Spin-polarized electrons in the n = 2 Landau level at ν = 2/7 with Coulomb repulsion: bounds in the thermodynamic limit

Spin-polarized electrons are restricted to the n = 2 Landau level of the infinite plane, at filling ν = 2/7. In units of the magnetic length ℓ and e²/ℓ, the potential's Fourier transform is 2πf(q)/q with f = 1, the level's form factor is F(q) exp(−q²/4) with F = 1 − q² + (1/8) q⁴, and a uniform background cancels the q = 0 term. Bound e, the least energy per particle of a translation-invariant state.

Bounds are rounded outwards (lower ones down, upper ones up). Gaps come from the printed numbers.

A full level has the exchange energy −X, with X = ½∫ f F² exp(−q²/2) dq ≈ 0.40146 (rounded up), and uniform Hartree–Fock has e₀ = −νX ≈ −0.1147. Fourier components b_G of the local filling add Σ b_G² U(G)/(2ν), where U is the direct minus the exchange potential. These periodic states (the crystals are triangular), averaged over translations, bound e from above. Each shows its first shells with |b_G| > 0.002, with U at the unrounded G, and r collects the other shells and the rounding.
Stripes of wave number 1, G ≈ 1.00, 2.00, 3.00: e₀ + (7/4)·[2·0.249²·(−0.472) + 2·0.155²·(−0.361) + 2·0.046²·(−0.343) + r] ≤ −0.256, with r ≈ −0.0037.
Electron crystal, G ≈ 1.44, 2.49, 2.88: e₀ + (7/4)·[6·0.170²·(−0.388) + 6·0.060²·(−0.367) + 6·0.036²·(−0.348) + r] ≤ −0.251, with r ≈ −0.0004.
Two-electron bubbles, G ≈ 1.02, 1.76, 2.04: e₀ + (7/4)·[6·0.163²·(−0.473) + 6·0.029²·(−0.355) + 6·0.004²·(−0.363) + r] ≤ −0.2734, with r ≈ −0.0135.
Three-electron bubbles, G ≈ 0.83, 1.44, 1.66: e₀ + (7/4)·[6·0.162²·(−0.407) + 6·0.024²·(−0.388) + 6·0.009²·(−0.358) + r] ≤ −0.254, with r ≈ −0.014.

The pair projector on relative angular momentum m has the Fourier transform 4π L_m(q²) exp(−q²/2), with Laguerre's L_m. A positive-definite interaction costs at least its Hartree energy less its self-energy, which for that projector is ν − (−1)^m per particle. Pairs with even m don't occur, so their energies can be changed freely, and the others can be lowered. So add any pair energies w_m with w_m ≤ 0 for odd m and P(q) = f F² + 2q Σ w_m L_m(q²) ≥ 0 for q ≥ 0. Then e ≥ −X − (5/7) Σ_even w_m + (9/7) Σ_odd w_m.
With w₀, …, w₆ = −0.079, 0, −0.044, −0.016, −0.063, −0.011, 0, Σ w_m L_m(x) = −0.213 + 0.443 x − 0.58 x²/2! + 0.378 x³/3! − 0.118 x⁴/4! + 0.011 x⁵/5!, at x = q². An exact root count shows P ≥ 0, with local minima of 0.00017 at q ≈ 1.10, 0.019 at q ≈ 2.40 and 0.72 at q ≈ 3.65. So e ≥ −0.40146 + (−5/7)·(−0.186) + (9/7)·(−0.027) ≥ −0.3034.
With w₀, …, w₈ = −0.0896, 0, −0.0481, −0.021, −0.0691, −0.0151, −0.0029, 0, 0.0006, Σ w_m L_m(x) = −0.2452 + 0.5237 x − 0.7034 x²/2! + 0.4728 x³/3! − 0.1461 x⁴/4! − 0.0011 x⁵/5! + 0.0139 x⁶/6! − 0.0048 x⁷/7! + 0.0006 x⁸/8!, at x = q². An exact root count shows P ≥ 0, with local minima of 0.00071 at q ≈ 1.12, 0.0061 at q ≈ 2.28 and 0.20 at q ≈ 3.32. So e ≥ −0.40146 + (−5/7)·(−0.2091) + (9/7)·(−0.0361) ≥ −0.2986.

The table gives the best such bound, with w_m to six places, as more m are used, so its rows are separate certificates that can beat the more coarsely rounded working above. It also describes the dual optimum (uncertified): the rings where P = 0, which carry all its structure factor, and its pairs per particle in each channel, which would be 4/7 without correlations.
m ≤ | e ≥ | gap | first rings, q | pairs, m = 1, 3, … | time
0 | −0.4015 | 81% | – | – | 40 ms
2 | −0.4015 | 81% | – | – | 0.2 s
4 | −0.4015 | 81% | – | – | 0.2 s
6 | −0.3022 | 18% | 1.10, 2.40, 3.72 | 0.52, 0, 0 | 0.3 s
8 | −0.2975 | 15% | 1.12, 2.30, 3.41 | 0.45, 0, 0, 0.04 | 0.3 s
12 | −0.2974 | 15% | 1.12, 2.30, 3.40 | 0.45, 0, 0, 0.05 | 0.5 s
20 | −0.2972 | 15% | 1.12, 2.28, 3.33 | 0.45, 0, 0, 0.15 | 0.5 s
32 | −0.2971 | 15% | 1.11, 2.27, 3.24 | 0.45, 0, 0, 0.22 | 1 s
So −0.2971 ≤ e ≤ −0.2734, with the lower bound from the row m ≤ 32, whose own certificate isn't printed. Gaps are shares of e₀ − (−0.2734) = 0.1587, and include the trial state's error.

Other fillings, with m ≤ 20:
ν | e ≥ | e ≤ | best state tried
1/6 | −0.2639 | −0.2460 | electron crystal
1/4 | −0.2881 | −0.2639 | two-electron bubbles
1/3 | −0.3088 | −0.2807 | two-electron bubbles
2/5 | −0.3241 | −0.2914 | three-electron bubbles
1/2 | −0.3392 | −0.3070 | stripes of wave number 1